Moment hierarchy for the spin-1/2 Heisenberg model on the columnar dimer cubic lattice, J = (1, 0.3, 0.5)

Spins 1/2 sit on the infinite columnar dimer cubic lattice. Its 3D cell has two sites (A1, A2), and A2(−1,0,0) is A2 shifted by (−1,0,0) cells. Each cell's six bonds form three symmetry classes:
class 1, J₁ = 1: A1–A2 (making dimers)
class 2, J₂ = 0.3: A1–A2(−1,0,0) (making dimers)
class 3, J₃ = 0.5: A1–A1(0,1,0), A1–A1(0,0,1), A2–A2(0,1,0), A2–A2(0,0,1) (making sheets)
H = Σ J Sᵢ·Sⱼ counts each bond once, with ħ = 1. Bound the ground-state energy per site, e.

Bounds and proved ranges are rounded outwards (lower ends down, upper ends up), and a tiny safety margin can shift even round values. Gaps and percentages come from the printed numbers.

Let c₁, c₂, c₃ be the means of ⟨S·S⟩ over each class. Then e = 0.5 c₁ + 0.15 c₂ + c₃. Squares give a first bound. Their four-spin terms cancel by S×S = iS, and an unbonded pair is given its extreme S·S.
Let S be A1's spin, and L₁ the spin of A2, L₂ the spin of A2(−1,0,0) and L₃ the sum over A1(0,1,0), A1(0,−1,0), A1(0,0,1), A1(0,0,−1). For U = −2.14 S − 0.5 L₁ − 0.12 L₂ − 0.21 L₃ + iS×(L₁ + 0.24 L₂ + 0.43 L₃) and V = 1.07 + S·(L₁ + 0.24 L₂ + 0.43 L₃),
  0 ≤ U†·U + V² = 4.5796 + 6.56 S·L₁ + 1.9392 S·L₂ + 3.2939 S·L₃ + L₁² + 0.48 L₁·L₂ + 0.855 L₁·L₃ + 0.0576 L₂² + 0.2052 L₂·L₃ + 0.182775 L₃².
On average S·L₁ = c₁, S·L₂ = c₂, S·L₃ = 4c₃, L₁² = 0.75, L₁·L₂ ≤ 0.25, L₁·L₃ ≤ 1, L₂² = 0.75, L₂·L₃ ≤ 1 and L₃² ≤ 6, so 6.56 c₁ + 1.9392 c₂ + 13.1756 c₃ ≥ −7.64965.
Multiplying by 0.0759 gives e ≥ −0.58061 + R, with the remainder R = 0.0021 c₁ + 0.00282 c₂ − 0.00003 c₃ (rounded away from zero). Since c₁ ≥ −3/4, c₂ ≥ −3/4 and c₃ ≤ 1/4, R ≥ −0.0037. So e ≥ −0.5844.

Any state bounds e from above. These repeat a unit along the given cell vectors, perhaps with commuting or disjoint gates on top, so that interval arithmetic can evaluate them on the infinite lattice.
optimized unit | repeated by | e ≤
four unentangled spins | (1,0,0) (0,1,1) (0,1,−1) | −0.4125 + 10⁻⁶
four spins with 12 commuting gates exp(−iθSᶻSᶻ), one a bond, in local axes | (1,0,0) (0,1,1) (0,1,−1) | −0.5038
one 16-site cluster | (1,0,2) (1,0,−2) (0,2,0) | −0.4958
one 16-site cluster joined by four 4-site gates | (1,0,2) (1,0,−2) (0,2,0) | −0.5120

The matrix ⟨P†Q⟩ over any list of operators is positive semidefinite in every state. A ground state averaged over symmetries keeps its energy, so entries can be equated under translations and 16 point operations, and many vanish or coincide by spin symmetries and time reversal. Optimizing over the remaining entries, or moments, is a semidefinite program, whose dual certificate is verified in interval arithmetic. The list is centred on A1, with 1 included, and reach is the sum of an operator's sites' distances from the centre, in bonds. For example, with A1, A2, A2(−1,0,0) as sites 0 to 2, the matrix's real part, summed over components, includes
P \ Q | S₀ | S₁ | S₂ | iS₀×S₁ | iS₀×S₂
S₀ | 3/4 | c₁ | c₂ | −c₁ | −c₂
S₁ | c₁ | 3/4 | ⟨S₁·S₂⟩ | c₁ | 0
S₂ | c₂ | ⟨S₁·S₂⟩ | 3/4 | 0 | c₂
iS₀×S₁ | −c₁ | c₁ | 0 | 3/8 − (1/2)c₁ | (1/2)⟨S₁·S₂⟩
iS₀×S₂ | −c₂ | 0 | c₂ | (1/2)⟨S₁·S₂⟩ | 3/8 − (1/2)c₂

rung | operators added (how many) | moments | e ≥ | relative gap to −0.5120 | uncertified c₁, c₂, c₃ | seconds
1 | Sᵢ to reach 1 (7) | 8 | −1.2376 | 142% | −0.75, −0.75, −0.75 | <0.1
2 | Sᵢ to reach 3 (63) | 69 | −1.2376 | 142% | −0.75, −0.75, −0.75 | <0.1
3 | Sᵢ·Sⱼ on bonds to reach 3 (36) | 128 | −0.7878 | 54% | −0.50, −0.47, −0.47 | <0.1
4 | Sᵢ×Sⱼ on bonds to reach 5 (114) | 543 | −0.5436 | 6.2% | −0.44, −0.24, −0.29 | 0.4
5 | rank-2 SᵢSⱼ on bonds to reach 3 (36) | 543 | −0.5436 | 6.2% | −0.44, −0.24, −0.29 | 0.5
6 | products of spins two steps apart to reach 2 (99) | 1281 | −0.5338 | 4.3% | −0.45, −0.22, −0.28 | 2
7 | three-spin products to reach 2 (60) | 1387 | −0.5334 | 4.2% | −0.45, −0.22, −0.28 | 2
8 | Sᵢ to reach 4 (129); Sᵢ·Sⱼ on bonds to reach 7 (264); rank-2 SᵢSⱼ on bonds to reach 5 (114); three-spin products to reach 4 (228) | 4135 | −0.5298 | 3.5% | −0.45, −0.21, −0.27 | 42
Rank 2 is the symmetric traceless part of the tensor product, and pairs two steps apart get all three products. Three-spin products live on connected triples, as Sᵢ(Sⱼ·Sₖ) and Sᵢ·(Sⱼ×Sₖ). The levels of a three-arm star require c₁ + 2c₃ ≥ −1.25, but rungs 1, 2 and 3 have −2.25, −2.25 and −1.44. Rung 4 has −1.02.

Starting from rung 7's −0.5334, each group of operators is either dropped or extended by one shell, and the extensions' gains were used to choose rung 8:
operators | e ≥ if dropped | next reach (how many) | moments | e ≥ if extended
Sᵢ | −0.5476 | 4 (129) | 1912 | −0.5315
Sᵢ·Sⱼ on bonds | −0.5334 | 5 (114) | 1735 | −0.5334
Sᵢ×Sⱼ on bonds | −0.5444 | 7 (264) | 2568 | −0.5308
rank-2 SᵢSⱼ on bonds | −0.5334 | 5 (114) | 1735 | −0.5334
products of spins two steps apart | −0.5369 | not run | – | –
three-spin products | −0.5338 | 3 (180) | 1690 | −0.5317
Dropping Sᵢ costs most, 0.0142 or 66% of that rung's gap. Of the extensions that were run, that of Sᵢ×Sⱼ on bonds gains most, 0.0026 or 12% of that rung's gap. Adding Sᵢ·Sⱼ on bonds gained 0.4498 at first, but none of that is lost by dropping them now.

Rung 8 raises the −0.5844 worked out above to −0.5298, with a separate certificate that isn't printed. So −0.5298 ≤ e ≤ −0.5120, which is 0.0995 to 0.1173 below the unentangled state's −0.4125. Quantum Monte Carlo on 1200 sites at temperature 1/40 gives an uncertified −0.5182 ± 0.0001, 65% of the way from the lower bound to the upper. Minimizing and maximizing a mean under rung 7 and e ≤ −0.5120 bounds it too.
symmetry-averaged mean | rung 8, uncertified | best trial state | proved range
c₁ | −0.448 | −0.442 | −0.589 to −0.302
c₂ | −0.214 | −0.168 | −0.363 to −0.013
c₃ | −0.274 | −0.266 | −0.327 to −0.194
S·S on A1–A2(0,1,0) (2 steps) | 0.212 | not run | 0.153 to 0.243
S·S on A1–A1(0,1,1) (2 steps) | 0.189 | not run | 0.095 to 0.238
S·S on A1–A2(0,1,1) (3 steps) | −0.192 | not run | −0.277 to −0.079
S·S on A1–A2(−1,1,1) (3 steps) | −0.176 | not run | not run
S·S on A1–A1(1,1,1) (4 steps) | 0.173 | not run | not run

At other values of J₃, rung 7 and a state with commuting gates, its repeating unit and angles chosen afresh for each row, give these bounds, beside the rung's uncertified means:
J₃ | e ≥ | e ≤ | relative gap | c₁ | c₂ | c₃ | S·S on A1–A2(0,1,0)
−0.1 | −0.3838 | −0.3749 | 2.4% | −0.73 | −0.07 | 0.04 | −0.04
0.1 | −0.3842 | −0.3749 | 2.5% | −0.73 | −0.08 | −0.05 | 0.04
0.3 | −0.4346 | −0.4098 | 6.1% | −0.57 | −0.19 | −0.21 | 0.17
0.7 | −0.6501 | −0.6150 | 5.7% | −0.38 | −0.22 | −0.30 | 0.22
0.9 | −0.7747 | −0.7331 | 5.7% | −0.34 | −0.21 | −0.32 | 0.22
1.3 | −1.0349 | −0.9780 | 5.8% | −0.29 | −0.19 | −0.33 | 0.21